The Jordan–Wigner solution of the XY model in a field on an open chain of four sites

Each site has a spin ½ with Pauli matrices X, Y, Z, and a string is a product of these. Enclose the lowest eigenvalue E₀ of
  (a) H = −2X₁X₂ + 2X₂X₃ + 2X₃X₄ − 3Y₁Y₂ − Y₂Y₃ − Y₃Y₄ − Z₁ − 2Z₂ − Z₃ − 2Z₄
  (b) H = −2X₁X₂ − 2X₂X₃ − X₃X₄ − 2Y₁Y₂ − 2Y₂Y₃ − 3Y₃Y₄ − 2Z₁ − Z₂ − 2Z₃ − Z₄
  (c) H = −2X₁X₂ + X₂X₃ − 2X₃X₄ − 3Y₁Y₂ + 2Y₂Y₃ − 3Y₃Y₄ − 2Z₁ − 3Z₂ − 3Z₃ − 2Z₄
  (d) H = X₁X₂ + X₂X₃ + X₃X₄ + 2Y₁Y₂ + 2Y₂Y₃ + 2Y₃Y₄ − 2Z₁ − 2Z₂ − 2Z₃ − 2Z₄

Bounds, including intermediate ones, are rounded outwards (lower ones down, upper ones up). Percentages come from the rounded numbers as printed.

(a) Let aⱼ = Z₁⋯Zⱼ₋₁Xⱼ and bⱼ = Z₁⋯Zⱼ₋₁Yⱼ, which all anticommute and square to 1. Then X₁X₂ = ia₂b₁, X₂X₃ = ia₃b₂, X₃X₄ = ia₄b₃, Y₁Y₂ = ia₁b₂, Y₂Y₃ = ia₂b₃, Y₃Y₄ = ia₃b₄, Z₁ = −ia₁b₁, Z₂ = −ia₂b₂, Z₃ = −ia₃b₃, Z₄ = −ia₄b₄. So H = Σ Mⱼₖ iaⱼbₖ. Rotating the a's and the b's separately makes M diagonal, so the levels are Σ ±ε over its singular values ε.

Here M = [[1, −3, 0, 0], [−2, 2, −1, 0], [0, 2, 1, −1], [0, 0, 2, 2]] and MMᵀ = [[10, −8, −6, 0], [−8, 9, 3, −2], [−6, 3, 6, 0], [0, −2, 0, 8]], with characteristic polynomial x⁴ − 33x³ + 291x² − 726x + 144. Its roots x = ε² give
  0.46 < ε < 0.47, where it goes from about 3.1 to −2.5
  1.96 < ε < 1.97, where it goes from about −3.6 to 7.3
  2.89 < ε < 2.9, where it goes from about 19 to −6.5
  4.53 < ε < 4.54, where it goes from about −50 to 328
The lowest level is at least −0.47 − 1.97 − 2.9 − 4.54 = −9.88 and at most −9.840.

So −9.880 ≤ E₀ ≤ −9.840, and the gap 2ε to the next level is at least 0.92. The term-by-term bound, −17, is 72% deeper than this lower bound.

(b) Here M = [[2, −2, 0, 0], [−2, 1, −2, 0], [0, −2, 2, −3], [0, 0, −1, 1]] and MMᵀ = [[8, −6, 4, 0], [−6, 9, −6, 2], [4, −6, 17, −5], [0, 2, −5, 2]], with characteristic polynomial x⁴ − 36x³ + 312x² − 609x + 36. Its roots x = ε² give
  0.24 < ε < 0.25, where it goes from about 1.9 to −0.85
  1.63 < ε < 1.64, where it goes from about −5.0 to 6.9
  3.02 < ε < 3.03, where it goes from about 42 to −11
  4.9 < ε < 4.91, where it goes from about −681 to 64
The lowest level is at least −0.25 − 1.64 − 3.03 − 4.91 = −9.83 and at most −9.790.

So −9.830 ≤ E₀ ≤ −9.790, and the gap 2ε to the next level is at least 0.48. The term-by-term bound, −18, is 83% deeper than this lower bound.

(c) Here M = [[2, −3, 0, 0], [−2, 3, 2, 0], [0, 1, 3, −3], [0, 0, −2, 2]] and MMᵀ = [[13, −13, −3, 0], [−13, 17, 9, −4], [−3, 9, 19, −12], [0, −4, −12, 8]], with characteristic polynomial x⁴ − 57x³ + 764x² − 772x + 64 = (x − 1)(x³ − 56x² + 708x − 64). Its roots x = ε² give
  0.3 < ε < 0.31, where x³ − 56x² + 708x − 64 goes from about −0.73 to 3.5
  4.36 < ε < 4.37, where it goes from about 28 to −1.6
  6.06 < ε < 6.07, where it goes from about −60 to 18
  ε² = 1, so ε = 1
The lowest level is at least −0.31 − 1 − 4.37 − 6.07 = −11.75 and at most −11.720.

So −11.750 ≤ E₀ ≤ −11.720, and the gap 2ε to the next level is at least 0.6. The term-by-term bound, −23, is 96% deeper than this lower bound.

(d) Here M = [[2, 2, 0, 0], [1, 2, 2, 0], [0, 1, 2, 2], [0, 0, 1, 2]] and MMᵀ = [[8, 6, 2, 0], [6, 9, 6, 2], [2, 6, 9, 6], [0, 2, 6, 5]], with characteristic polynomial x⁴ − 31x³ + 239x² − 353x + 16. Its roots x = ε² give
  0.21 < ε < 0.22, where it goes from about 0.89 to −0.53
  1.36 < ε < 1.37, where it goes from about −3.7 to 2.8
  3.03 < ε < 3.04, where it goes from about 36 to −7.9
  4.45 < ε < 4.46, where it goes from about −205 to 131
The lowest level is at least −0.22 − 1.37 − 3.04 − 4.46 = −9.09 and at most −9.050.

So −9.090 ≤ E₀ ≤ −9.050, and the gap 2ε to the next level is at least 0.42. The term-by-term bound, −17, is 87% deeper than this lower bound.